H⁻ in a trap, lowest ¹Pᵉ state: bounding the mean square distance between the electrons from both sides by a moment bootstrap

Electrons 1 and 2 move around a fixed nucleus of charge 1. Their distances from it are a and b, and from each other u, and ∇ acts on the coordinates of both. A harmonic trap of frequency 0.15 pulls both towards the nucleus. E is the lowest level with orbital angular momentum 1 and even parity whose spatial wave function is symmetric in 1 and 2. In atomic units
  H = −∇²/2 + V, with V = −1/a − 1/b + 1/u + 9a²/800 + 9b²/800.
Take it as known from a trial state that E ≤ 0.61466. The trial state's other means are not bounds, however. The task is to bound the mean square distance between the electrons in the exact state, without a basis set.

Use Hylleraas's coordinates s = a + b, t = a − b and u. Let p = ab, and let c = (a² + b² − u²)/(2ab) be the cosine of the angle at the nucleus. So V = 1/u − s/p + 9s²/1600 + 9t²/1600, and the configurations are |t| ≤ u ≤ s. The Cartesian coordinates x₁, y₁, x₂, y₂ are measured from the nucleus. The lowest state with angular momentum 0 about the z axis is unique and has no nodes beyond those that its symmetry forces, so it is χ times a function of s, t and u that is even in t, where χ = (x₁y₂ − y₁x₂)st. As ∇²χ = 0, ∇²(χf) = χΔf, where Δf = ∇²f + 2∇χ·∇f/χ. Then
  |∇s|² = 2, |∇t|² = 2, |∇u|² = 2, ∇s·∇t = 0, ∇s·∇u = s(1 − c)/u, ∇t·∇u = t(1 + c)/u, Δs = 4/s + 4s/p, Δt = 4/t − 4t/p, Δu = 12/u.
The quantity to bound is the mean of O = u². In the trial state, which comes from a large variational calculation, this mean is about 40.0 (computed).

Let ψ be the lowest state, ⟨X⟩ the mean of X with weight |ψ|², and g = ∇ ln(ψ/χ). For any function f, ⟨f(H − E)⟩ = 0, which after integrating by parts reads
  ⟨f|g|²/2 + f(V − E) − Δf/4⟩ = 0.
For any vector field Y, integrating by parts gives
  ⟨Y·g + div Y/2⟩ = 0,
where div includes the weight |χ|², so that div(h∇v) = ∇h·∇v + hΔv. Here Y and ∇f must stay bounded near the charges, have no jumps, and grow at most like a power, so that no boundary term is left. The bootstrap keeps a few of these identities, forgets that they come from a wave function, and allows any probability distribution of the configuration and of g that satisfies them. The bound is the most extreme mean of any allowed distribution. An identity that this distribution already satisfies can't improve it alone. One that it violates may not either, if other distributions tie with it. To prove a bound, add the identities with multipliers, so that f and Y become sums, and κ multiplies the virial theorem, ⟨|g|²/2 − V′/2⟩ = 0, where V′ is the derivative of V with respect to a dilation, which multiplies each term by its degree in length. Completing the square in g gives
  ⟨f(V − E) − κV′/2 − Δf/4 + div Y/2 − |Y|²/(2(f + κ))⟩ ≤ 0, provided that f ≥ 0 and f + κ ≥ 0.
As f ≥ 0, this stays true with E raised to 0.61466. Call the function in these brackets U. Then if O + U ≥ C everywhere, ⟨O⟩ ≥ C, and if O − U ≤ C everywhere, ⟨O⟩ ≤ C. “Proved” means that this was verified rigorously for all configurations by Bernstein subdivision. Proved bounds are rounded outwards. Limits are for ε → 0⁺, and a vanishing probability can still add to a mean that is large there. The distributions are rounded, so they meet even the kept identities only to within about 3% of their terms.

Each round scans a list of 25 simple identities for single additions, taking each f with its matching Y. It also looks for groups, by adding all the identities up to some degree and, if they gain, dropping the least useful in turn. It sets aside additions that gain too little, are numerically doubtful, or would bring more than 8 new identities or 18 in all. Of the rest it keeps the one with the largest estimate of ln(old gap/new gap)/(n + 1), even if another has a better bound. Here n is the number of identities added, and the gap is to the trial state's mean of O. Any other additions shown are picked afterwards, and only if their bounds are worse and don't nearly tie. The tests on the distributions also come afterwards, and play no part in the choice.

First the lower bound. Start with (1) and (2):
  (1) f = 1: ⟨|g|²⟩/2 + ⟨1/u⟩ − ⟨s/p⟩ + 9⟨s²⟩/1600 + 9⟨t²⟩/1600 − E = 0.
  (2) Y = ∇s: ⟨∇s·g⟩ + 2⟨1/s⟩ + 2⟨s/p⟩ = 0.
With f = 30 and Y = 20∇s, ⟨O⟩ ≥ 5 is proved.

Round 1. Some of the candidate identities:
  (3) Y = ∇u: ⟨∇u·g⟩ + 6⟨1/u⟩ = 0.
  (4) Y = u∇s: ⟨u∇s·g⟩ + ⟨s(1 − c)/u⟩/2 + 2⟨u/s⟩ + 2⟨su/p⟩ = 0.
  (5) Y = u∇u: ⟨u∇u·g⟩ + 7 = 0.
  (6) Y = t∇t: ⟨t∇t·g⟩ + 3 − 2⟨t²/p⟩ = 0.
  (7) The virial theorem, from ⟨[H, G]⟩ = 0 for the generator G of dilations: ⟨|g|²⟩/2 + ⟨1/u⟩/2 − ⟨s/p⟩/2 − 9⟨s²⟩/1600 − 9⟨t²⟩/1600 = 0.
  (8) f = u: ⟨u|g|²⟩/2 − 3⟨1/u⟩ + 1 − ⟨su/p⟩ + 9⟨s²u⟩/1600 + 9⟨t²u⟩/1600 − E⟨u⟩ = 0.
Adding identities to those kept so far would give (computed):
  (3): ⟨O⟩ ≥ 14
  (4), (5), (6) and (7): ⟨O⟩ ≥ 31
  (4) and (8): ⟨O⟩ ≥ 8
Keep (4), (5), (6) and (7). Leaving one of them out would give, for example (computed):
  (4), (5) and (6) alone: ⟨O⟩ ≥ 25
  (4), (5) and (7) alone: ⟨O⟩ ≥ 25
With f = 55, Y = (37 + 3u)∇s + 3t∇t + 3.8u∇u and κ = 34, ⟨O⟩ ≥ 31.1 is proved.
The allowed distribution with the smallest ⟨O⟩ is about this one (computed), which no wave function has:
  probability 0.52 at s = 8.41, t = 4.33, u = 4.33 (in line on the same side of the nucleus), with g = −0.562∇s − 0.15∇t − 0.185∇u
  probability 0.35 at s = 7.14, t = 0, u = 7.14 (in line on opposite sides of the nucleus), with g = −0.656∇s − 0.305∇u
  probability 0.13 at s = 7.96, t = 0.14, u = 5.29 (83° apart as seen from the nucleus), with g = −0.594∇s − 0.0047∇t − 0.226∇u

Round 2. Some of the candidate identities, tested on this distribution with E = 0.61466:
  (3) as above.
    Here the left side is −1.18 + 1.16 ≈ −0.02.
  (9) f = s: ⟨s|g|²⟩/2 − ⟨1/s⟩ + ⟨s/u⟩ − ⟨s/p⟩ − ⟨s²/p⟩ + 9⟨s³⟩/1600 + 9⟨st²⟩/1600 − E⟨s⟩ = 0.
    Here the left side is 4.78 − 0.13 + 1.56 − 0.60 − 4.75 + 2.83 + 0.46 − 4.86 ≈ −0.71.
  (10) Y = s∇s: ⟨s∇s·g⟩ + 3 + 2⟨s²/p⟩ = 0.
    Here the left side is −11.3 + 3.0 + 9.5 ≈ 1.2.
  (11) f = t²: ⟨t²|g|²⟩/2 − 3 + ⟨t²/u⟩ + 2⟨t²/p⟩ − ⟨st²/p⟩ + 9⟨s²t²⟩/1600 + 9⟨t⁴⟩/1600 − E⟨t²⟩ = 0.
    Here the left side is 4.17 − 3.00 + 2.25 + 1.50 − 6.31 + 3.88 + 1.03 − 5.99 ≈ −2.47.
  (12) Y = t²∇s: ⟨t²∇s·g⟩ + 2⟨t²/s⟩ + 2⟨st²/p⟩ = 0.
    Here the left side is −11.0 + 2.3 + 12.6 ≈ 3.9.
  (13) Y = st∇t: ⟨st∇t·g⟩ + 3⟨s⟩ − 2⟨st²/p⟩ = 0.
    Here the left side is −12.7 + 23.7 − 12.6 ≈ −1.6.
  (14) Y = s²∇s: ⟨s²∇s·g⟩ + 4⟨s⟩ + 2⟨s³/p⟩ = 0.
    Here the left side is −87.9 + 31.6 + 75.9 ≈ 19.6.
  (8) as above.
    Here the left side is 3.67 − 0.58 + 1.00 − 3.20 + 1.86 + 0.24 − 3.34 ≈ −0.35.
Adding identities to those kept so far would give (computed):
  (3): no gain (meaning under about 1% of what is left to gain)
  (10): ⟨O⟩ ≥ 32.0
  (3), (9), (10), (11), (12), (13) and (14): ⟨O⟩ ≥ 37.2
  (8): no gain
Keep (3), (9), (10), (11), (12), (13) and (14). Leaving one of them out would give, for example (computed):
  (3), (9), (10), (11), (12) and (13) alone: ⟨O⟩ ≥ 33.6
  (3), (9), (10), (11), (12) and (14) alone: ⟨O⟩ ≥ 33.8
With f = 125.6 + 17.4s + 0.34t², Y = (84 + 9s + 0.7u + 1.3s² + 0.57t²)∇s + (1.3t + 1.7st)∇t + (5.43u − 25)∇u and κ = 50, ⟨O⟩ ≥ 37 is proved.

Round 3. Some of the candidate identities:
  (15) Y = s∇u: ⟨s∇u·g⟩ + ⟨s(13 − c)/u⟩/2 = 0.
  (16) Y = u²∇s: ⟨u²∇s·g⟩ + ⟨s(1 − c)⟩ + 2⟨u²/s⟩ + 2⟨su²/p⟩ = 0.
  (17) f = u²: ⟨u²|g|²⟩/2 − 7 + ⟨u⟩ − ⟨su²/p⟩ + 9⟨s²u²⟩/1600 + 9⟨t²u²⟩/1600 − E⟨u²⟩ = 0.
Adding identities to those kept so far would give (computed):
  (15): ⟨O⟩ ≥ 37.26
  (16): ⟨O⟩ ≥ 37.19
  (8) and (15): ⟨O⟩ ≥ 37.74
  (16) and (17): ⟨O⟩ ≥ 37.44
  (8): ⟨O⟩ ≥ 37.24
Keep (8) and (15). With f = 73.3 + 34s − 4u + 0.4t², Y = (71.7 + 12s − 1.39u + 2.2s² + 0.7t²)∇s + (2.6st − 3t)∇t + (−19 − 2s + 5.98u)∇u and κ = 60, ⟨O⟩ ≥ 37.6 is proved.
One more round was tried, but did not end in a better proved bound.

Now the upper bound. Start with (1) and (2).
With f = 200 and Y = 100∇s, ⟨O⟩ ≤ 122 is proved.
The allowed distribution with the largest ⟨O⟩ is about this one (computed), which no wave function has:
  probability 1 at s = 11, t = 0, u = 11 (in line on opposite sides of the nucleus), with g = −0.5∇s
  probability 0.023ε at s = 5 + ε, t = 5, u = 5 (electron 2 at the nucleus, in line on the same side of the nucleus), with g = −0.5∇s

Round 1. Some of the candidate identities, tested on this distribution with E = 0.61466:
  (5) as above.
    Here the left side is −11.0 + 7.0 ≈ −4.0.
  (6) as above.
    Here the left side is 0 + 3.00 − 0.46 ≈ 2.54.
  (10) as above.
    Here the left side is −11.0 + 3.0 + 8.5 ≈ 0.5.
  (7) as above.
    Here the left side is 0.250 + 0.045 − 0.205 − 0.681 + 0 ≈ −0.591.
  (4) as above.
    Here the left side is −11.0 + 1.0 + 2.0 + 8.5 ≈ 0.5.
  (9) as above.
    Here the left side is 2.75 − 0.09 + 1.00 − 0.41 − 4.23 + 7.49 + 0 − 6.76 ≈ −0.25.
Adding identities to those kept so far would give (computed):
  (5), (6), (7) and (10): ⟨O⟩ ≤ 55
  (4): no gain
  (7): ⟨O⟩ ≤ 85
  (10): no gain
  (9) and (10): no gain
Keep (5), (6), (7) and (10). Leaving one of them out would give, for example (computed):
  (5), (6) and (7) alone: ⟨O⟩ ≤ 75
  (5), (6) and (10) alone: ⟨O⟩ ≤ 63
With f = 158, Y = (68 + 6s)∇s + 6t∇t − 5.7u∇u and κ = −50, ⟨O⟩ ≤ 54.8 is proved.
The allowed distribution with the largest ⟨O⟩ is about this one (computed), which no wave function has:
  probability 0.666 at s = 8.85, t = 0.08, u = 7.78 (123° apart as seen from the nucleus), with g = −1.12∇s − 0.0044∇t + 0.411∇u
  probability 0.24 at s = 7.2, t = 5.6, u = 5.6 (in line on the same side of the nucleus), with g = −1.03∇s − 0.311∇t + 0.3∇u
  probability 0.094 at s = 9.2, t = 0, u = 8.5 (135° apart as seen from the nucleus), with g = −1.14∇s + 0.449∇u
  probability 0.017ε² at s = ε + ε², t = ε, u = ε (both at the nucleus, in line on the same side of the nucleus), with g = −0.63∇s

Round 2. Some of the candidate identities, tested on this distribution with E = 0.61466:
  (9) as above.
    Here the left side is 5.93 − 0.12 + 1.17 − 0.71 − 5.47 + 3.51 + 0.31 − 5.22 ≈ −0.60.
  (18) f = su: ⟨su|g|²⟩/2 + ⟨s(c − 7)/u⟩/2 − ⟨u/s⟩ + ⟨s⟩ − ⟨su/p⟩ − ⟨s²u/p⟩ + 9⟨s³u⟩/1600 + 9⟨st²u⟩/1600 − E⟨su⟩ = 0.
    Here the left side is 42.5 − 4.2 − 0.9 + 8.5 − 4.6 − 37.5 + 26.5 + 1.7 − 38.7 ≈ −6.7.
  (19) Y = su∇s: ⟨su∇s·g⟩ + ⟨s²(1 − c)/u⟩/2 + 3⟨u⟩ + 2⟨s²u/p⟩ = 0.
    Here the left side is −100 + 6 + 22 + 75 ≈ 3.
  (15) as above.
    Here the left side is −7.84 + 7.68 ≈ −0.16.
  (20) Y = tu∇t: ⟨tu∇t·g⟩ + ⟨t²(1 + c)/u⟩/2 + 3⟨u⟩ − 2⟨t²u/p⟩ = 0.
    Here the left side is −0.2 + 1.3 + 22.0 − 16.5 ≈ 6.6.
  (21) f = s²: ⟨s²|g|²⟩/2 − 3 + ⟨s²/u⟩ − 2⟨s²/p⟩ − ⟨s³/p⟩ + 9⟨s⁴⟩/1600 + 9⟨s²t²⟩/1600 − E⟨s²⟩ = 0.
    Here the left side is 49.6 − 3.0 + 9.9 − 10.9 − 44.5 + 30.4 + 2.2 − 44.6 ≈ −10.9.
  (14) as above.
    Here the left side is −116 + 34 + 89 ≈ 7.
  (12) as above.
    Here the left side is −15.5 + 2.1 + 21.2 ≈ 7.8.
  (4) as above.
    Here the left side is −11.8 + 0.7 + 1.7 + 9.2 ≈ −0.2.
Adding identities to those kept so far would give (computed):
  (9): no gain
  (18) and (19): no gain
  (15): no gain
  (12), (14), (20) and (21): ⟨O⟩ ≤ 44.4
  (4): ⟨O⟩ ≤ 54.2
Keep (12), (14), (20) and (21). Leaving one of them out would give, for example (computed):
  (14), (20) and (21) alone: ⟨O⟩ ≤ 52.8
  (12), (20) and (21) alone: ⟨O⟩ ≤ 52.2
With f = 121 + 1.3s², Y = (90 − 11.6s + 2.5s² + 0.9t²)∇s + (2t + 1.2tu)∇t − 5.9u∇u and κ = −30, ⟨O⟩ ≤ 44.7 is proved.
The allowed distribution with the largest ⟨O⟩ is about this one (computed), which no wave function has:
  probability 0.38 at s = 6.9, t = 0.1, u = 5.4 (103° apart as seen from the nucleus), with g = −0.844∇s − 0.0055∇t + 0.21∇u
  probability 0.26 at s = 10.1, t = 5.1, u = 8.7 (108° apart as seen from the nucleus), with g = −1.12∇s − 0.28∇t + 0.23∇u
  probability 0.19 at s = 6.09, t = 4.23, u = 5.1 (81° apart as seen from the nucleus), with g = −0.921∇s − 0.25∇t + 0.22∇u
  probability 0.17 at s = 9.5, t = 0, u = 7.1 (97° apart as seen from the nucleus), with g = −0.986∇s + 0.2∇u

Round 3. Some of the candidate identities, tested on this distribution with E = 0.61466:
  (8) as above.
    Here the left side is 4.72 − 0.48 + 1.00 − 4.13 + 2.66 + 0.43 − 3.99 ≈ 0.21.
  (22) Y = t²∇u: ⟨t²∇u·g⟩ + ⟨t²(7 + c)/u⟩ = 0.
    Here the left side is −11.6 + 10.0 ≈ −1.6.
  (9) as above.
    Here the left side is 5.77 − 0.13 + 1.24 − 0.67 − 5.06 + 3.27 + 0.50 − 4.93 ≈ −0.01.
  (4) as above.
    Here the left side is −10.7 + 0.7 + 1.6 + 8.3 ≈ −0.1.
  (3) as above.
    Here the left side is −1.02 + 0.97 ≈ −0.05.
Adding identities to those kept so far would give (computed):
  (22): ⟨O⟩ ≤ 44.3
  (9): no gain
  (4) and (8): ⟨O⟩ ≤ 43.1
  (3): ⟨O⟩ ≤ 44.3
Keep (4) and (8). Leaving one of them out would give, for example (computed):
  (8) alone: ⟨O⟩ ≤ 44.2
  (4) alone: no gain
With f = 91.1 + 12u + 1.14s², Y = (74 − 14.5s + 9u + 2.7s² + t²)∇s + (0.4t + 1.76tu)∇t − 5.75u∇u and κ = −24, ⟨O⟩ ≤ 43.3 is proved.
The allowed distribution with the largest ⟨O⟩ is about this one (computed), which no wave function has:
  probability 0.369 at s = 6.89, t = 0, u = 5.24 (99° apart as seen from the nucleus), with g = −0.812∇s + 0.16∇u
  probability 0.35 at s = 8.89, t = 4.16, u = 7.74 (112° apart as seen from the nucleus), with g = −0.981∇s − 0.23∇t + 0.18∇u
  probability 0.11 at s = 5.4, t = 3.9, u = 3.9 (in line on the same side of the nucleus), with g = −0.848∇s − 0.19∇t + 0.15∇u
  probability 0.091 at s = 9.16, t = 4.83, u = 9.16 (in line on opposite sides of the nucleus), with g = −∇s − 0.29∇t + 0.19∇u
  probability 0.064 at s = 11.5, t = 0.3, u = 6 (63° apart as seen from the nucleus), with g = −1.1∇s − 0.011∇t + 0.12∇u
  probability 0.016 at s = 11.6, t = 5.9, u = 5.9 (in line on the same side of the nucleus), with g = −1.23∇s − 0.22∇t + 0.12∇u

Round 4. Some of the candidate identities, tested on this distribution with E = 0.61466:
  (19) as above.
    Here the left side is −86.9 + 5.6 + 19.2 + 63.7 ≈ 1.6.
  (3) as above.
    Here the left side is −1.00 + 1.00 ≈ 0.00.
  (16) as above.
    Here the left side is −70.5 + 9.3 + 10.4 + 52.5 ≈ 1.7.
  (15) as above.
    Here the left side is −8.39 + 8.39 ≈ 0.00.
  (11) as above.
    Here the left side is 8.20 − 3.00 + 1.54 + 2.07 − 7.63 + 4.39 + 1.12 − 6.40 ≈ 0.29.
Adding identities to those kept so far would give (computed):
  (19): ⟨O⟩ ≤ 42.0
  (3): no gain
  (16): ⟨O⟩ ≤ 42.7
  (15): no gain
  (11): no gain
Keep (19). With f = 92.4 + 27.4u + s², Y = (93.6 − 14.9s + 10u + 2.4s² + 1.4su + 1.14t²)∇s + (0.4t + 2.53tu)∇t − 5.46u∇u and κ = −20, ⟨O⟩ ≤ 42.04 is proved.

Together, 37.6 ≤ ⟨O⟩ ≤ 42.04.